Can one electron bind five equal nuclei as a regular pentagon? Bounding the critical charge with a few certificates

An electron moves around these fixed nuclei, whose positions in bohr are R times these (x, y, z):
  1: charge 1 at (0.85, 0, 0)
  2: charge 1 at (0.26, 0.81, 0)
  3: charge 1 at (−0.69, 0.5, 0)
  4: charge 1 at (−0.69, −0.5, 0)
  5: charge 1 at (0.26, −0.81, 0)
E(R) is the ground-state energy. In atomic units, without the constant repulsion between the nuclei, H = −∇²/2 + V, where V is the sum over the nuclei of −(charge)/(distance from the nucleus). Write Δ for ∇².

The nuclei repel with an energy C/R, where C, the sum of their inverse distances at R = 1, is just over 8.085. If every nucleus has charge Z ≤ 2 instead, and all distances are divided by Z, the total energy is Z²(E(R) + ZC/R). An atom and bare nuclei far apart have −Z²/2. So the shape is bound only if
  ZC < −R(E(R) + 1/2).
Variational calculations with many Gaussians find the right side largest near R = 2, where E ≈ −2.4388 makes it 3.878 (computed). So the condition can be met up to about Z = 0.480. The task is to prove, without a basis set, that the right side is at most K = 4 for every R up to 10.

A few values of R are enough. With lengths in units of R, R²H is the kinetic energy plus R times a fixed potential, so R²E(R) is a minimum of linear functions of R. It is therefore concave, and lies above its chords. It is 0 at R = 0. The claim is that it lies above the parabola −R²/2 − KR. If a proved bound E ≥ e puts it above by a margin
  m = R²(1/2 + e) + KR,
call √(2m) that point's radius. The chord between two points R₁ < R₂ stays above the parabola if R₂ − R₁ is at most the sum of their radii, since the tangent from each point touches the parabola one radius away. So it is enough to cover the range from 0 to 10 with intervals of these radii, the last of them centred at 10 or beyond.

The local energy of φ = exp(−S) is
  W = Hφ/φ = V + ΔS/2 − |∇S|²/2.
For any state ψ, integration by parts gives ⟨ψ|H − W|ψ⟩ = ∫|∇ψ − ψ∇φ/φ|²/2 ≥ 0, so E ≥ inf W (Barta's inequality). Here S must be finite inside the region. It may have cusps, but no kink across a surface, which would add a delta function to W. “Proved” means that W ≥ the bound was verified for all configurations by interval arithmetic on boxes, with 1/r as a coordinate far away, and with each pole bounded through its coefficient. Proved bounds on E, and their radii, are rounded down.

Terms that are alike share a coefficient, and are written as sums:
  Σ is over all the nuclei
  Σ_K is over the pairs (1, 2), (1, 5), (2, 3), (3, 4) and (4, 5), 1.0R apart
Inside a sum, a is the electron's distance from the first nucleus and b from the second. So |∇a| = 1 and Δa = 2/a, and c = ∇a·∇b is the cosine of the angle between the directions to the two nuclei. Also r² = x² + y² + z².

Each new term in S comes from a scan of simple ones, with constants sized from the charges and the variational calculation at that R. Every candidate in turn is added, with all the coefficients roughly optimized, and one is picked by how much of the gap to the computed E it closes, with a penalty for its length. The other candidates shown are sampled afterwards, favouring those that gain, but leaving out any that beat it or nearly tie.

Round 1. Try R = 0.6. There E ≈ −5.63 (computed), which would allow a radius of 1.1. With only the term Σ(a), S loses too much of the margin. Try about 8 candidates for another term, including these:
  term | best bound | radius
  ln(Σ(exp(−1.2a))) | −5.79 | 1.0
  ln(Σ(1/(3 + a)⁴)) | −5.97 | 0.93
Keep ln(Σ(exp(−1.2a))).
With S = 0.06 Σ(a) − 2.2 ln(Σ(exp(−1.2a))), E ≥ −5.81 is proved.
So m = 0.6²(1/2 − 5.81) + 4×0.6 ≈ 0.488, and the radius is at least 0.98, which reaches from 0 to 1.58. The intervals now reach R = 1.58.

Round 2. Step beyond the intervals by about the last radius, and try R = 2.4. There E ≈ −2.116 (computed), which would allow a radius of 0.76. The terms so far give at best −2.228 (computed), which loses too much of the margin. Try about 55 candidates for another term, including these:
  term | best bound | radius
  Σ_K(ln(5 + ab)) | −2.199 | none
  z²/(5 + r²) | −2.227 | none
  Σ_K((a − b)⁴) | −2.175 | none
Keep Σ_K((a − b)⁴). That is still too low, so try about 45 candidates for another term, including these:
  term | best bound | radius
  Σ_K((a − b)²/(a + b)²) | −2.158 | 0.32
  ln(Σ(1/(0.5 + a))) | −2.158 | 0.32
  Σ(ln(5 + a²)) | −2.164 | 0.18
  Σ(√(2 + a²)) | −2.150 | 0.44
Keep Σ(√(2 + a²)). That is still too low, so try about 45 candidates for another term, including these:
  term | best bound | radius
  ln(Σ(1/(3 + a)⁴)) | −2.145 | 0.50
  ln(Σ(1/(0.5 + a)⁴)) | −2.145 | 0.50
  Σ_K(ln(2 + (a − b)²)) | −2.142 | 0.53
Keep Σ_K(ln(2 + (a − b)²)).
With S = −0.053 Σ(a) − 0.9 ln(Σ(exp(−1.2a))) − 0.0016 Σ_K((a − b)⁴) + 0.2 Σ(√(2 + a²)) + 0.04 Σ_K(ln(2 + (a − b)²)), E ≥ −2.145 is proved.
So m = 2.4²(1/2 − 2.145) + 4×2.4 ≈ 0.1248, and the radius is at least 0.49, which reaches from 1.91 to 2.89. That leaves a hole between 1.58 and 1.91.

Round 3. Try R = 1.7, inside the hole. There E ≈ −2.762 (computed), which would allow a radius of 0.73.
With S = −0.048 Σ(a) − 1.27 ln(Σ(exp(−1.2a))) − 0.0003 Σ_K((a − b)⁴) + 0.17 Σ(√(2 + a²)) + 0.06 Σ_K(ln(2 + (a − b)²)), E ≥ −2.785 is proved.
So m = 1.7²(1/2 − 2.785) + 4×1.7 ≈ 0.196, and the radius is at least 0.62, which reaches from 1.08 to 2.32. The intervals now reach R = 2.89.

Round 4. Step beyond the intervals by about the last radius, and try R = 3.4. There E ≈ −1.609 (computed), which would allow a radius of 1.2.
With S = −0.083 Σ(a) − 0.79 ln(Σ(exp(−1.2a))) − 0.0008 Σ_K((a − b)⁴) + 0.2 Σ(√(2 + a²)) + 0.06 Σ_K(ln(2 + (a − b)²)), E ≥ −1.646 is proved.
So m = 3.4²(1/2 − 1.646) + 4×3.4 ≈ 0.352, and the radius is at least 0.83, which reaches from 2.57 to 4.23. The intervals now reach R = 4.23.

Round 5. Step beyond the intervals by about the last radius, and try R = 5. There E ≈ −1.205 (computed), which would allow a radius of 2.2.
With S = −0.072 Σ(a) − 0.74 ln(Σ(exp(−1.2a))) − 0.0003 Σ_K((a − b)⁴) + 0.15 Σ(√(2 + a²)) + 0.09 Σ_K(ln(2 + (a − b)²)), E ≥ −1.257 is proved.
So m = 5²(1/2 − 1.257) + 4×5 ≈ 1.08, and the radius is at least 1.46, which reaches from 3.54 to 6.46. The intervals now reach R = 6.46.

Round 6. Step beyond the intervals by about the last radius, and try R = 7.7. There E ≈ −0.928 (computed), which would allow a radius of 3.3.
With S = −0.04 Σ(a) − 0.76 ln(Σ(exp(−1.2a))) − 0.00006 Σ_K((a − b)⁴) + 0.08 Σ(√(2 + a²)) + 0.14 Σ_K(ln(2 + (a − b)²)), E ≥ −0.967 is proved.
So m = 7.7²(1/2 − 0.967) + 4×7.7 ≈ 3.11, and the radius is at least 2.49, which reaches from 5.21 to 10.19. The intervals now reach R = 10.19.

Round 7. The end of the range needs a certificate of its own, so try R = 10. There E ≈ −0.825 (computed), which would allow a radius of 3.9.
With S = −0.029 Σ(a) − 0.75 ln(Σ(exp(−1.2a))) − 0.000023 Σ_K((a − b)⁴) + 0.06 Σ(√(2 + a²)) + 0.1 Σ_K(ln(2 + (a − b)²)), E ≥ −0.849 is proved.
So m = 10²(1/2 − 0.849) + 4×10 ≈ 5.10, and the radius is at least 3.19, which reaches from 6.81 to 13.19. The intervals now reach R = 13.19.

These 7 certificates prove E(R) ≥ −1/2 − 4/R for all R ≤ 10. So at none of those sizes can one electron bind this shape if 0.495 ≤ Z ≤ 2, where the lower end is just over K/C. In particular, H₅⁴⁺ is not bound in this shape at any of these sizes.